Order of two Bloch levels at k = (1/2, 0, 1/2) in a rhombohedral lattice with space group R32

A particle in the infinite continuum has H = −∇² + V, with

V = 0.1 C₁ − 0.05 C₂ − 0.05 C₃
C₁ = cos(x + z) + cos(y − z) + cos(x − y − z)
C₂ = sin(2x − y) − sin(x − 2y) − sin(x + y)
C₃ = cos(2x − z) + cos(2y + z) + cos(2x − 2y + z)

The coordinates are the phases bᵢ·r of the conventional cell's reciprocal basis, so ∇² = ∂x² + ∂x∂y + ∂y² + 0.25∂z², with energies in units of ħ²b₁²/2m. Reciprocal vectors G = (h, j, l) have integer entries with j + l − h divisible by 3, and |G|² = h² + hj + j² + 0.25l².

At Bloch vector k = (1/2, 0, 1/2), sector A is even under (x, y, z) → (−x, −x + y, −z). Sector B is odd under (−x, −x + y, −z). Bound their lowest levels, E_A and E_B, and Δ = E_B − E_A.

Bounds are rounded outwards (lower ones down, upper ones up), and each term in a sum's upper bound is rounded up. Percentages, and bounds on Δ for this V, come from the printed numbers.

Term by term V ≥ −(0.1×3 + 0.05×3 + 0.05×3) = −0.6, and subdividing the cell proves V ≥ v = −0.282.

Sector A has symmetrized waves of kinetic energy 0.3125, 1.3125, 1.3125, …, of which eleven are needed.

function | kinetic energy t | mean square
f₁ = cos(x/2 + z/2) | 0.3125 | 1/2
f₂ = cos(x/2 − y) cos(3z/2) | 1.3125 | 1/4
f₃ = cos(3x/2 − y − z/2) + cos(x/2 + y − z/2) | 1.8125 | 1
f₄ = sin(3x/2 − y − z/2) − sin(x/2 + y − z/2) | 1.8125 | 1
f₅ = cos(3x/2 + 3z/2) | 2.8125 | 1/2
f₆ = cos(3x/2 − 3z/2) | 2.8125 | 1/2
f₇ = cos(3x/2 − 2y + z/2) + cos(x/2 − 2y − z/2) | 3.3125 | 1
f₈ = sin(3x/2 − 2y + z/2) + sin(x/2 − 2y − z/2) | 3.3125 | 1
f₉ = sin(5x/2 − y + z/2) − sin(3x/2 + y + z/2) | 4.8125 | 1
f₁₀ = cos(5x/2 − 2y + 3z/2) + cos(x/2 + 2y + 3z/2) | 5.8125 | 1
f₁₁ = cos(5x/2 − z/2) | 6.3125 | 1/2

C₁f₁ = (1/2) f₁ + f₂ + (1/2) f₃ + (1/2) f₅
C₂f₁ = (1/2) f₄ − (1/2) f₈ + (1/2) f₉
C₃f₁ = (1/2) f₆ + (1/2) f₇ + (1/2) f₁₀ + (1/2) f₁₁
Vf₁ = 0.05 f₁ + 0.1 f₂ + 0.05 f₃ − 0.025 f₄ + 0.05 f₅ − 0.025 f₆ − 0.025 f₇ + 0.025 f₈ − 0.025 f₉ − 0.025 f₁₀ − 0.025 f₁₁

So f₁ has energy θ = 0.3125 + 0.05 = 0.3625, and squared couplings (after normalization) w₂ = 0.1²/2 = 0.005, w₃ = 0.05²×2 = 0.005, w₄ = 0.025²×2 = 0.00125, w₅ = 0.05² = 0.0025, w₆ = 0.025² = 0.000625, w₇ = 0.025²×2 = 0.00125, w₈ = 0.025²×2 = 0.00125, w₉ = 0.025²×2 = 0.00125, w₁₀ = 0.025²×2 = 0.00125 and w₁₁ = 0.025² = 0.000625. W = V − v is nonnegative with mean 0.332 in f₁, so Cauchy–Schwarz gives W ≥ |Wf₁⟩⟨Wf₁|/⟨f₁, Wf₁⟩ (Aronszajn). This rank-one term lifts the lowest level of −∇² + v from 0.0305 to at least E, for any E between that and the next level, 1.0305, at which Σ w/(t + v − E) ≤ 0.332²/(E − 0.0305) − 0.332. At E = 0.347 the left side is 0.005/0.6835 + 0.00625/1.1835 + 0.003125/2.1835 + 0.0025/2.6835 + 0.00125/4.1835 + 0.00125/5.1835 + 0.000625/5.6835 ≤ 0.0074 + 0.0053 + 0.0015 + 0.0010 + 0.0003 + 0.0003 + 0.0002 = 0.0160 and the right is at least 0.0162, so E_A ≥ 0.347. V averages 0 in f₂, so f₁ + u f₂ has energy (0.3625 + 0.1 u + 0.65625 u²)/(1 + 0.5 u²), and u = −0.1 gives E_A ≤ 0.358.

Sector B starts at t = 0.3125, 1.3125, 1.3125, …, of which eleven are needed.

function | t | mean square
g₁ = sin(x/2 + z/2) | 0.3125 | 1/2
g₂ = cos(x/2 − y) sin(3z/2) | 1.3125 | 1/4
g₃ = cos(3x/2 − y − z/2) − cos(x/2 + y − z/2) | 1.8125 | 1
g₄ = sin(3x/2 − y − z/2) + sin(x/2 + y − z/2) | 1.8125 | 1
g₅ = sin(3x/2 + 3z/2) | 2.8125 | 1/2
g₆ = sin(3x/2 − 3z/2) | 2.8125 | 1/2
g₇ = cos(3x/2 − 2y + z/2) − cos(x/2 − 2y − z/2) | 3.3125 | 1
g₈ = sin(3x/2 − 2y + z/2) − sin(x/2 − 2y − z/2) | 3.3125 | 1
g₉ = cos(5x/2 − y + z/2) − cos(3x/2 + y + z/2) | 4.8125 | 1
g₁₀ = sin(5x/2 − 2y + 3z/2) + sin(x/2 + 2y + 3z/2) | 5.8125 | 1
g₁₁ = sin(5x/2 − z/2) | 6.3125 | 1/2

C₁g₁ = −(1/2) g₁ + g₂ + (1/2) g₄ + (1/2) g₅
C₂g₁ = (1/2) g₃ + (1/2) g₇ − (1/2) g₉
C₃g₁ = −(1/2) g₆ − (1/2) g₈ + (1/2) g₁₀ + (1/2) g₁₁
Vg₁ = −0.05 g₁ + 0.1 g₂ − 0.025 g₃ + 0.05 g₄ + 0.05 g₅ + 0.025 g₆ − 0.025 g₇ + 0.025 g₈ + 0.025 g₉ − 0.025 g₁₀ − 0.025 g₁₁

Here θ = 0.3125 − 0.05 = 0.2625, and w₂ = 0.1²/2 = 0.005, w₃ = 0.025²×2 = 0.00125, w₄ = 0.05²×2 = 0.005, w₅ = 0.05² = 0.0025, w₆ = 0.025² = 0.000625, w₇ = 0.025²×2 = 0.00125, w₈ = 0.025²×2 = 0.00125, w₉ = 0.025²×2 = 0.00125, w₁₀ = 0.025²×2 = 0.00125 and w₁₁ = 0.025² = 0.000625. Now W has mean 0.232, and E = 0.248 lies between 0.0305 and 1.0305. The sum is 0.005/0.7825 + 0.00625/1.2825 + 0.003125/2.2825 + 0.0025/2.7825 + 0.00125/4.2825 + 0.00125/5.2825 + 0.000625/5.7825 ≤ 0.0064 + 0.0049 + 0.0014 + 0.0009 + 0.0003 + 0.0003 + 0.0002 = 0.0144, against 0.232²/0.2175 − 0.232 ≥ 0.0154, so E_B ≥ 0.248. V averages 0 in g₂, so g₁ + u g₂ has energy (0.2625 + 0.1 u + 0.65625 u²)/(1 + 0.5 u²), and u = −0.095 gives E_B ≤ 0.258.

So far −0.11 ≤ Δ ≤ −0.089, which already puts B lower. Now let P project on a sector's n functions of least kinetic energy, listed above or not. Ritz's upper bound ignores the rest. Schur's lower bound keeps the couplings to them, but lowers V to −0.282 among them. Aronszajn's lowers W = V + 0.282 ≥ 0 to WP(PWP)⁻¹PW, and also bounds the second level, which Temple's inequality needs.

sector | n | Ritz (upper) | Schur | Aronszajn | Temple | (upper − best lower)/splitting | time
A | 1 | 0.363 | 0.346 | 0.347 | 0.332 | 16% | 5 ms
A | 3 | 0.3573 | 0.3490 | 0.3493 | 0.3407 | 8.1% | 5 ms
A | 8 | 0.3518 | 0.3499 | 0.3499 | 0.3451 | 1.9% | 5 ms
A | 19 | 0.35046 | 0.35009 | 0.35010 | 0.34840 | 0.36% | 7 ms
A | 47 | 0.35011768 | 0.35011669 | 0.35011670 | 0.35010684 | 0.00099% | 13 ms
B | 1 | 0.263 | 0.248 | 0.249 | 0.236 | 14% | 5 ms
B | 3 | 0.2578 | 0.2498 | 0.2501 | 0.2428 | 7.8% | 5 ms
B | 8 | 0.2526 | 0.2511 | 0.2511 | 0.2473 | 1.5% | 5 ms
B | 19 | 0.25158 | 0.25122 | 0.25122 | 0.24969 | 0.36% | 7 ms
B | 47 | 0.25124250 | 0.25124168 | 0.25124168 | 0.25123430 | 0.00083% | 13 ms

Hence −0.09887600 ≤ Δ ≤ −0.09887420, and B is lower. Among all the levels at this k (uncertified), E_A is band 2 and E_B is band 1.

First-order perturbation theory gives Δ = −0.1. Second order gives 0.3625 − 0.005/1 − 0.00625/1.5 − 0.003125/2.5 − 0.0025/3 − 0.00125/4.5 − 0.00125/5.5 − 0.000625/6 ≈ 0.35064 for A, which is provably too high, by about 0.53% of |Δ|. For B it gives 0.2625 − 0.005/1 − 0.00625/1.5 − 0.003125/2.5 − 0.0025/3 − 0.00125/4.5 − 0.00125/5.5 − 0.000625/6 ≈ 0.25064, which is provably too low, by about 0.61% of |Δ|.

With λV in place of V, second order predicts Δ ≈ −0.1 λ.

λ | predicted | certified Δ
−1 | 0.100 | [0.0988, 0.0989]
0.25 | −0.0250 | [−0.0250, −0.0249]
0.5 | −0.0500 | [−0.0499, −0.0498]
1 | −0.100 | [−0.0989, −0.0988]
2 | −0.200 | [−0.192, −0.191]
4 | −0.400 | [−0.342, −0.341]